A moment hierarchy for spins 5/2 on a tetrakis hexahedron

All 14 sites have spin s = 5/2. H = Σ J Sᵢ·Sⱼ over 36 bonds:
J = 1 on the path 1–2–…–14, 1–4, 1–6, 1–7, 2–4, 2–7, 2–12, 2–13, 3–10, 3–12, 4–6, 4–10, 5–9, 5–10, 6–8, 6–9, 7–13, 7–14, 8–14, 9–11, 9–14, 10–12, 11–14, 12–14
It has 7.8×10¹⁰ states and 48 site symmetries. Enclose its ground-state energy E₀.

Bounds are rounded outwards (lower ones down, upper ones up). Gaps and percentages come from the printed bounds.

Luttinger–Tisza. As a matrix, J + diag(μ) ⪰ 0 for μ = 2 on {1,3,5,8,11,13} and 3 on {2,4,6,7,9,10,12,14}. Then H + ½Σ μSᵢ² is a sum of squares, and E₀ ≥ −½Σ μ s(s+1) = −½(6×2×8.75 + 8×3×8.75) ≥ −157.50. With s² instead, unentangled states have ⟨H⟩ ≥ −112.50.

Or split H into solvable pieces and their symmetry images, and add up the minima. S(A) sums the spins on the sites A:
  0.25 S(1,2,4)² ≥ 0.25×(1/2)×(3/2) = 0.1875 [24 images]
Pairs in several pieces get their full J: 2×0.5 = 1 on 1–2, 2–4 (and pairs equivalent by symmetry). Subtract the squares' s(s+1) terms, 18×8.75 = 157.5. So E₀ ≥ 24×0.1875 − 157.5 = −153. Luttinger–Tisza's optimum would make 0.25 S(1,2,4)² ≈ 0.00, below its minimum.

From above, couple spins of sizes a and b to c (a ⊗ b → c), step by step. In a coupled state Sᵢ acts as gᵢS(A) (projection theorem), with g = 1 at first. Joining A to B adds the energy K times the product S(A)·S(B), where K = Σ J gᵢgⱼ over the bonds between them:
  Align S(1,3,5,8,11,13) to 15: g = 1/6.
  Align S(2,6,10,14) to 10: g = 1/4.
  Align S(4,7,9,12) to 10: g = 1/4.
  S(2,6,10,14) with S(4,7,9,12), 10 ⊗ 10 → 10: product (110 − 110 − 110)/2 = −55, K = 12×1×(1/4)×(1/4) = 0.75, energy −41.25; g scales by 1/2 and 1/2.
  S(1,3,5,8,11,13) with S(2,4,6,7,9,10,12,14), 15 ⊗ 10 → 5: product (30 − 240 − 110)/2 = −160, K = 24×1×(1/8)×(1/6) = 0.5, energy −80.
So E₀ ≤ −41.25 − 80 = −121.25, with S = 5.

Matrix-product states of spin 5 keeping 10, 30, 100 and 300 multiplets (67 s) certify E₀ ≤ −118.80, −123.52, −125.13 and −125.41. From below, minimize ⟨H⟩ over moments that obey ⟨O†O⟩ ≥ 0 for O in a growing span of operators, and two commutator conditions that any ground state meets. Quadratics are Sᵢ·Sⱼ, Sᵢ×Sⱼ and the symmetric traceless tensors SᵢᵃSⱼᵇ (also with i = j). Gaps are relative to the best trial energy, −125.41:
  the identity and the 14 spins, which is Luttinger–Tisza with the best μ (7 moments, <0.1 s): E₀ ≥ −157.50, gap 26%
  + quadratics on the 36 bonds (76 moments, 0.1 s): E₀ ≥ −130.20, gap 3.8%
  + quadratics on 84 pairs within distance 2 (145 moments, 0.2 s): E₀ ≥ −127.14, gap 1.4%
  + quadratics on all 91 pairs (145 moments, 0.2 s): E₀ ≥ −126.88, gap 1.2%
  + ⟨[H, Sᵢ·Sⱼ×Sₖ]⟩ = 0 (145 moments, 0.2 s): E₀ ≥ −126.84, gap 1.1%
  + ⟨[O†, [H, O]]⟩ ≥ 0 (145 moments, 0.8 s): E₀ ≥ −126.68, gap 1.0%
  + Sᵢ(Sⱼ·Sₖ) and Sᵢ·Sⱼ×Sₖ on connected sites (1409 moments, 6 s): E₀ ≥ −125.72, gap 0.25%
So −8.980 ≤ E₀/14 ≤ −8.957. Entanglement gains at least −112.5 + 125.41 = 12.91, and the enclosure's width, 0.31, is 2.4% of that.

The quadratics gain 30.62 in reaching −126.88. That bound falls to −130.41 (12% of the gain lost) without Sᵢ·Sⱼ, falls to −151.05 (79% of the gain lost) without Sᵢ×Sⱼ and falls to −126.97 (under 1% of the gain lost) without the tensors.

Uncertified mean ⟨Sᵢ·Sⱼ⟩ in the last relaxation (trial state in brackets):
  distance 1: −3.65 (−3.48) on 24 pairs like 1–2, −3.17 (−3.49) on 12 pairs like 2–4
  distance 2: 5.94 (5.97) on 12 pairs like 1–3, −2.95 (−2.84) on 24 pairs like 1–9, 5.90 (5.92) on 12 pairs like 2–6
  distance 3: 5.63 (5.70) on 3 pairs like 1–11, −2.83 (−3.11) on 4 pairs like 2–9
The pieces' gap of 22% arises as the trial state's unrounded correlations give 0.25 S(1,2,4)² ≈ 1.3 against 0.1875.

With ⟨H⟩ at most the trial energy, quadratics and commutators certify that in any ground state ⟨Sᵢ·Sⱼ⟩, averaged over the 24 pairs like 1–2, is in [−4.29, −3.05], out of [−8.75, 6.25]. Likewise 10 ≤ S(S+1) ≤ 46.8, so the total spin is between 3 and 6.